Classical Heisenberg spins on the breathing kagome lattice, with J₁, J₂, J₄ and J₄′

The infinite breathing kagome lattice has sites (0,0), (2,0), (0,2), repeated with periods (5,0) and (0,5), with metric R² = x² + xy + y². Each site has a classical unit vector S in three dimensions, and H = Σ J Sᵢ·Sⱼ, counting each pair once, with couplings labelled by symmetry class.

class | R² | example | pairs per site
1 | 4 | (0,0) to (2,0) | 1
2 | 9 | (−3,0) to (0,0) | 1
4 | 25 | (0,0) to (5,0) | 2
4′ | 25 | (0,2) to (5,2) | 1

Bound the ground-state energy per site, E₀, for (J₁, J₂, J₄, J₄′) = (6, 5, 2, −1), (−6, −3, −3, 1), (−12, 2, −2, 5) and (5, 1, 1, −1).

Decimal bounds are rounded outwards (lower ones down, upper ones up). Gaps come from the printed bounds.

The Luttinger–Tisza method relaxes |S| = 1 on every site to ⟨|S|²⟩ = 1 on average. The energy is then a quadratic form in Fourier modes, so E₀ ≥ min λ(k), where λ is the lowest eigenvalue of Λ = ½ Σ J e^(ik·r), summed over the separations r from one sublattice to another. Here k·r = ux + vy, and the sublattices are those of (0,0), (0,2) and (2,0). The nonzero upper entries are
Λ₁₁ = J₄(cos 5u + cos 5v) + J₄′ cos(5u−5v)
Λ₁₂ = (1/2)J₁ e^(2iv) + (1/2)J₂ e^(−3iv)
Λ₁₃ = (1/2)J₁ e^(2iu) + (1/2)J₂ e^(−3iu)
Λ₂₂ = J₄(cos(5u−5v) + cos 5v) + J₄′ cos 5u
Λ₂₃ = (1/2)J₁ e^(i(2u−2v)) + (1/2)J₂ e^(i(−3u+3v))
Λ₃₃ = J₄(cos 5u + cos(5u−5v)) + J₄′ cos 5v

Symmetric points of the zone, with some exact eigenvalues, are:
k₁ = (0°, 0°): (4J₄ + 2J₄′ − J₁ − J₂)/2 (×2), J₁ + J₂ + 2J₄ + J₄′
k₂ = (36°, 0°): (−J₁ − J₂ − 2J₄′)/2, and two more
k₃ = (−24°, 24°): (−J₁ − J₂ − 2J₄ − J₄′)/2, (2J₁ − J₂ − 2J₄ − J₄′)/2, (2J₂ − J₁ − 2J₄ − J₄′)/2

For (6, 5, 2, −1), in terms of each class's mean C = ⟨Sᵢ·Sⱼ⟩, the energy per site is E = 6C₁ + 5C₂ + 4C₄ − C₄′ ≥ −16. A squared sum of the spins a, b, c, … of a cluster is never negative, and averaging it over the cluster's symmetry images constrains these means. Brackets give the classes of its pairs. Elaborate squares can do better than simple ones, but are listed only where they match the best bound from λ.
On the equilateral triangle a (0,−3), b (−3,0), c (0,0) [all pairs in class 2], ⟨|a + b + c|²⟩ = 3 + 6C₂, so L₁ = 1 + 2C₂ ≥ 0.
On the equilateral triangle a (0,0), b (2,0), c (0,2) [all pairs in class 1], ⟨|a + b + c|²⟩ = 3 + 6C₁, so L₂ = 1 + 2C₁ ≥ 0.
On (−3,0), (0,0), (2,0) [bc in class 1; ab in 2; ac in 4], L₃ = ⟨|a + b + c|²⟩ = 3 + 2C₁ + 2C₂ + 2C₄ ≥ 0.
On a (2,0), b (0,2), c (5,2), d (2,5) [ab in 1; cd in 2; ac, bd in a further class 3, with R² = 19; ad, bc in 4′], ⟨|a + b − c − d|²⟩ = 4 + 2C₁ + 2C₂ − 4C₄′ − 4C₃, so 2 + C₁ + C₂ − 2C₄′ − 2C₃ ≥ 0. On a (2,−5), b (0,−3), c (−5,0), d (−3,0), e (0,0), f (0,2) [ab, cd, ef in 1; bd, be, de in 2; ae, bc, df in 3; ad, bf, ce in 4; ac, af, cf in a further class 5, with R² = 39], ⟨|a + b + c + d + e + f|²⟩ = 6 + 6C₁ + 6C₂ + 6C₄ + 6C₃ + 6C₅, so 1 + C₁ + C₂ + C₄ + C₃ + C₅ ≥ 0. On a (5,−3), b (−3,0), c (0,0), d (2,0), e (0,2), f (0,5) [cd, ce, de in 1; ad, bc, ef in 2; ac, be, df in 3; ae, bd, cf in 4; ab, af, bf in a further class 6, with R² = 49], ⟨|a + b + c + d + e + f|²⟩ = 6 + 6C₁ + 6C₂ + 6C₄ + 6C₃ + 6C₆, so 1 + C₁ + C₂ + C₄ + C₃ + C₆ ≥ 0. On a (0,−3), b (−3,0), c (0,0), d (2,0), e (0,2), f (−5,5) [cd, ce, de in 1; ab, ac, bc in 2; ad, be, bf, ef in 3; ae, bd in 4; cf in 4′; df in 5; af in 6], ⟨|a + b + 2c + d + 2e − f|²⟩ = 12 + 16C₁ + 10C₂ + 6C₄ − 4C₄′ − 2C₅ − 2C₆, so 6 + 8C₁ + 5C₂ + 3C₄ − 2C₄′ − C₅ − C₆ ≥ 0. Adding these four cancels C₃, C₅ and C₆ and leaves L₄ = 10 + 11C₁ + 8C₂ + 5C₄ − 4C₄′ ≥ 0. So E + 7 = (1/8)L₁ + (1/4)L₂ + (11/8)L₃ + (1/4)L₄ ≥ 0.
In floating point, λ = −5/2, −5.0433, −7 at the symmetric points. The least found is −7, at k₃.
Coplanar spins at azimuth k·r + φ on the site at r (one φ for each sublattice), with k = (24°, −24°), φ = (0°, 168°, −168°), all at polar angle 90° (as whenever none is given), have C = (−1/2, −1/2, −1/2, −1/2) and E = −7. So E₀ = −7. Relative to the size of the upper bound, the gaps were 129% (bonds) and 0 (squares). The lower bound used only ⟨|S|²⟩ = 1, so it holds for every mode. The uniform mode has eigenvalue 14, so at magnetization M, E ≥ −7 + 21M², and a field h ≥ 42, which adds −hM, saturates the spins.

For (−6, −3, −3, 1), E = −6C₁ − 3C₂ − 6C₄ + C₄′ ≥ −16.
On (0,0), (5,0), (0,5) [ab, ac in 4; bc in 4′], ⟨|2a − b − c|²⟩ = 6 − 8C₄ + 2C₄′, so L₅ = 3 − 4C₄ + C₄′ ≥ 0. So E + 14 = L₅ + 6(1 − C₁) + 3(1 − C₂) + 2(1 − C₄) ≥ 0.
Here λ = −14, −5.8502, −2 at the symmetric points. The least found is −14, at k₁.
Collinear spins with k = (0°, 0°), φ = (0°, 0°, 0°) have C = (1, 1, 1, 1) and E = −14. So E₀ = −14. The gaps were 14% (bonds) and 0 (squares).

For (−12, 2, −2, 5), E = −12C₁ + 2C₂ − 4C₄ + 5C₄′ ≥ −23.
On a (0,0), b (2,0), c (5,0), d (5,2), e (2,5) [ab, cd in 1; bc, de in 2; bd, ce in 3; ac in 4; be in 4′; ad, ae in 5], L₆ = ⟨|b + c + e − a − d|²⟩ = 5 − 4C₁ − 2C₄ + 2C₄′ ≥ 0.
On the sites of L₅, L₇ = ⟨|a + b + c|²⟩ = 3 + 4C₄ + 2C₄′ ≥ 0. So E + 95/6 = L₁ + (7/3)L₆ + (1/6)L₇ + (8/3)(1 − C₁) ≥ 0.
Here λ = −9, −14.2204, −27/2 at the symmetric points. The least found is −14.2204, at k₂. A grid of N steps along each reciprocal period misses at most B(2π/N)²/8, where B sums bounds on Λ's second derivatives in those phases. With B = 416/25, the grids N = 8, 64, 8192 (refined only where needed, in interval arithmetic) each have the least λ = −14.2204, and so prove E₀ ≥ −15.6, −14.241, −14.2205.
Coplanar spins with k = (48°, 24°), φ = (0°, −48°, −96°) have C = (1, −1/2, −1/2, −1/2) and E = −27/2. Noncoplanar spins, optimized in the 12-site cell with periods (10,0), (0,10) (directions not listed), have C = (0.9333, −0.0870, −0.1538, −0.6924) and E ≤ −14.2204. So −14.2205 ≤ E₀ ≤ −14.2204. The gaps were 62% (bonds), 11% (squares) and 0.00070% (Luttinger–Tisza, all from the grid and rounding).

For (5, 1, 1, −1), E = 5C₁ + C₂ + 2C₄ − C₄′ ≥ −9.
On the sites of L₅, ⟨|2a + b + c|²⟩ = 6 + 8C₄ + 2C₄′, so L₈ = 3 + 4C₄ + C₄′ ≥ 0.
On the sites of L₆, L₉ = ⟨|a + b + c + d − e|²⟩ = 5 + 4C₁ + 2C₄ − 2C₄′ ≥ 0.
On a (0,−5), b (−5,0), c (−3,0), d (0,0), e (2,0), f (0,2) [bc, de, df, ef in 1; cd in 2; ac, cf in 3; ad, bd, ce in 4; ab in 4′; ae, bf in 5; af, be in a further class 6′, with R² = 49], ⟨|b + c + d + e + f − a|²⟩ = 6 + 8C₁ + 2C₂ + 2C₄ − 2C₄′, so L₁₀ = 3 + 4C₁ + C₂ + C₄ − C₄′ ≥ 0. So E + 22/5 = (3/10)L₂ + (1/5)L₈ + (1/10)L₉ + L₁₀ ≥ 0.
Here λ = −2, −4, −7/2 at the symmetric points. The least found is −4, at k₂. With B = 158/25, the grids N = 8, 64, 8192 each have the least λ = −4, and so prove E₀ ≥ −4.49, −4.0077, −4.0001.
Coplanar spins with k = (48°, 24°), φ = (0°, −168°, 24°) have C = (−1/2, −1/2, −1/2, −1/2) and E = −7/2. Noncoplanar spins, optimized in the 12-site cell with periods (10,0), (0,10) (directions not listed), have C = (−0.38887868, 0.49998162, −0.88889703, 0.77779408) and E ≤ −3.9999. So −4.0001 ≤ E₀ ≤ −3.9999. The gaps were 125% (bonds), 10% (squares) and 0.0050% (Luttinger–Tisza, all from the grid and rounding).